Order of two Bloch levels at M in a square lattice with plane group p4

A particle in the infinite continuum has H = −∇² + V, with

V = −0.2 C₁ + 0.3 C₂ + 0.1 C₃
C₁ = cos x + cos y
C₂ = cos x cos y
C₃ = cos(2x + y) + cos(x − 2y)

Lengths are in units of a/2π and energies of (2πħ/a)²/2m, for a square of side a. Reciprocal vectors G = (h, j) have integer entries, and |G|² = h² + j².

At Bloch vector k = (1/2, 1/2), sector A is even under (x, y) → (−y, x). Sector B is odd under (−y, x). Bound their lowest levels, E_A and E_B, and Δ = E_B − E_A.

Bounds are rounded outwards (lower ones down, upper ones up). Percentages and bounds on Δ come from the printed numbers.

Term by term V ≥ −(0.2×2 + 0.3×1 + 0.1×2) = −0.9, and subdividing the cell proves V ≥ v = −0.401.

Sector A has symmetrized waves of kinetic energy 0.5, 2.5, 2.5, …, of which eleven are needed.

function | kinetic energy t | mean square
f₁ = cos(x/2) cos(y/2) | 0.5 | 1/4
f₂ = cos(3x/2 + y/2) + cos(x/2 − 3y/2) | 2.5 | 1
f₃ = cos(3x/2 − y/2) + cos(x/2 + 3y/2) | 2.5 | 1
f₄ = cos(3x/2) cos(3y/2) | 4.5 | 1/4
f₅ = cos(5x/2 + y/2) + cos(x/2 − 5y/2) | 6.5 | 1
f₆ = cos(5x/2 − y/2) + cos(x/2 + 5y/2) | 6.5 | 1
f₇ = cos(5x/2 + 3y/2) + cos(3x/2 − 5y/2) | 8.5 | 1
f₈ = cos(5x/2 − 3y/2) + cos(3x/2 + 5y/2) | 8.5 | 1
f₉ = cos(7x/2 − y/2) + cos(x/2 + 7y/2) | 12.5 | 1
f₁₀ = cos(5x/2) cos(5y/2) | 12.5 | 1/4
f₁₁ = cos(7x/2 + 5y/2) + cos(5x/2 − 7y/2) | 18.5 | 1

C₁f₁ = f₁ + (1/4) f₂ + (1/4) f₃
C₂f₁ = (1/4) f₁ + (1/8) f₂ + (1/8) f₃ + (1/4) f₄
C₃f₁ = (1/4) f₂ + (1/2) f₄ + (1/4) f₅ + (1/4) f₇
Vf₁ = −0.125 f₁ + 0.0125 f₂ − 0.0125 f₃ + 0.125 f₄ + 0.025 f₅ + 0.025 f₇
C₁f₄ = (1/4) f₂ + (1/4) f₃ + (1/4) f₇ + (1/4) f₈
C₂f₄ = (1/4) f₁ + (1/8) f₅ + (1/8) f₆ + (1/4) f₁₀
C₃f₄ = (1/2) f₁ + (1/4) f₆ + (1/4) f₉ + (1/4) f₁₁
Vf₄ = 0.125 f₁ − 0.05 f₂ − 0.05 f₃ + 0.0375 f₅ + 0.0625 f₆ − 0.05 f₇ − 0.05 f₈ + 0.025 f₉ + 0.075 f₁₀ + 0.025 f₁₁

So f₁ has energy θ = 0.5 − 0.125 = 0.375, and squared couplings (after normalization) w₂ = 0.0125²×4 = 0.000625, w₃ = 0.0125²×4 = 0.000625, w₄ = 0.125² = 0.015625, w₅ = 0.025²×4 = 0.0025 and w₇ = 0.025²×4 = 0.0025. Orthogonal to f₁ and f₄, H ≥ t + v ≥ 2.5 − 0.401 = 2.099. So E = 0.3697 is a lower bound if the Schur complement of H − E on f₁ and f₄ is nonnegative. Each other function lowers that by at most the product of its couplings over t + v − E, which leaves 1/4 × [[a, b], [b, c]], with
a = 0.0053 − 0.00125/1.7293 − 0.0025/5.7293 − 0.0025/7.7293 ≥ 0.00381
c = 4.1303 − 0.02/1.7293 − 0.02125/5.7293 − 0.02/7.7293 − 0.008125/11.7293 − 0.0025/17.7293 ≥ 4.1116
|b| = |0.125 − 0.00375/5.7293 + 0.005/7.7293| ≤ 0.125
As a > 0 and ac ≥ b², E_A ≥ 0.3697. From above, f₁ + u f₄ has energy (0.375 + 0.25 u + 4.5 u²)/(1 + u²), and u = −0.03 gives E_A ≤ 0.3713.

Sector B starts at t = 0.5, 2.5, 2.5, …, of which ten are needed.

function | t | mean square
g₁ = sin(x/2) sin(y/2) | 0.5 | 1/4
g₂ = cos(3x/2 + y/2) − cos(x/2 − 3y/2) | 2.5 | 1
g₃ = cos(3x/2 − y/2) − cos(x/2 + 3y/2) | 2.5 | 1
g₄ = sin(3x/2) sin(3y/2) | 4.5 | 1/4
g₅ = cos(5x/2 + y/2) − cos(x/2 − 5y/2) | 6.5 | 1
g₆ = cos(5x/2 − y/2) − cos(x/2 + 5y/2) | 6.5 | 1
g₇ = cos(5x/2 + 3y/2) − cos(3x/2 − 5y/2) | 8.5 | 1
g₈ = cos(5x/2 − 3y/2) − cos(3x/2 + 5y/2) | 8.5 | 1
g₉ = cos(7x/2 + y/2) − cos(x/2 − 7y/2) | 12.5 | 1
g₁₀ = sin(5x/2) sin(5y/2) | 12.5 | 1/4

C₁g₁ = −g₁ − (1/4) g₂ + (1/4) g₃
C₂g₁ = (1/4) g₁ + (1/8) g₂ − (1/8) g₃ + (1/4) g₄
C₃g₁ = −(1/4) g₂ − (1/2) g₄ + (1/4) g₅ − (1/4) g₇
Vg₁ = 0.275 g₁ + 0.0625 g₂ − 0.0875 g₃ + 0.025 g₄ + 0.025 g₅ − 0.025 g₇
C₁g₃ = g₁ + (1/2) g₂ + g₄ + (1/2) g₆
C₂g₃ = −(1/2) g₁ − (1/4) g₂ + (1/4) g₅ + (1/4) g₈
C₃g₃ = −g₃ + (1/2) g₉ + g₁₀
Vg₃ = −0.35 g₁ − 0.175 g₂ − 0.1 g₃ − 0.2 g₄ + 0.075 g₅ − 0.1 g₆ + 0.075 g₈ + 0.05 g₉ + 0.1 g₁₀

Here θ = 0.5 + 0.275 = 0.775, and w₂ = 0.0625²×4 = 0.015625, w₃ = 0.0875²×4 = 0.030625, w₄ = 0.025² = 0.000625, w₅ = 0.025²×4 = 0.0025 and w₇ = 0.025²×4 = 0.0025. Keeping g₁ and g₃, with E = 0.7469 below 2.5 − 0.401:
a = 0.0281 − 0.015625/1.3521 − 0.000625/3.3521 − 0.0025/5.3521 − 0.0025/7.3521 ≥ 0.01555
c = 6.6124 − 0.1225/1.3521 − 0.04/3.3521 − 0.0625/5.3521 − 0.0225/7.3521 − 0.02/11.3521 ≥ 6.49336
|b| = |−0.35 + 0.04375/1.3521 + 0.005/3.3521 − 0.0075/5.3521| ≤ 0.31756
As a > 0 and ac ≥ b², E_B ≥ 0.7469. From above, g₁ + u g₃ has energy (0.775 − 0.7 u + 9.6 u²)/(1 + 4 u²), and u = 0.053 gives E_B ≤ 0.7564.

So far 0.3756 ≤ Δ ≤ 0.3867, which already puts A lower. Now let P project on a sector's n functions of least kinetic energy, listed above or not. Ritz's upper bound ignores the rest. Schur's lower bound keeps the couplings to them, but lowers V to −0.401 among them. Aronszajn's lowers W = V + 0.401 ≥ 0 to WP(PWP)⁻¹PW, and also bounds the second level, which Temple's inequality needs.

sector | n | Ritz (upper) | Schur | Aronszajn | Temple | (upper − best lower)/splitting | time
A | 1 | 0.3750 | 0.3693 | 0.3694 | 0.3623 | 1.5% | 3 ms
A | 3 | 0.3745 | 0.3694 | 0.3695 | 0.3645 | 1.3% | 3 ms
A | 8 | 0.3698843 | 0.3698832 | 0.3698832 | 0.3698777 | 0.00029% | 3 ms
B | 1 | 0.775 | 0.739 | 0.741 | 0.735 | 9.0% | 3 ms
B | 3 | 0.7499 | 0.7486 | 0.7487 | 0.7451 | 0.32% | 3 ms
B | 8 | 0.7487880 | 0.7487796 | 0.7487797 | 0.7487232 | 0.0022% | 3 ms
B | 19 | 0.74877996 | 0.74877994 | 0.74877994 | 0.74877985 | 5.3×10⁻⁶% | 4 ms

Hence 0.37889564 ≤ Δ ≤ 0.37889676, and A is lower. Among all the levels at this k (uncertified), E_A is band 1 and E_B is band 4.

First-order perturbation theory gives Δ = 0.4. Second order gives 0.375 − 0.00125/2 − 0.015625/4 − 0.0025/6 − 0.0025/8 ≈ 0.36974 for A, which is provably too low, by about 0.038% of |Δ|. For B it gives 0.775 − 0.04625/2 − 0.000625/4 − 0.0025/6 − 0.0025/8 ≈ 0.75099, which is provably too high, by about 0.58% of |Δ|.

Against E_B ≈ 0.748779945 (from a more precise calculation), at n = 8 the Ritz value, 0.748787979, is 0.000008034 too high and the Schur bound, 0.748779631, is 0.000000314 too low. The omitted part of the state has mean kinetic energy 13 and mean potential 0.05 (uncertified), where the bound assumes −0.401. Giving every omitted function the least of their kinetic energies, 12.5, makes the Schur bound 0.748779314, which multiplies its error by 2.0. Using the floor −0.9 instead makes the Schur bound 0.748779260, which multiplies its error by 2.2.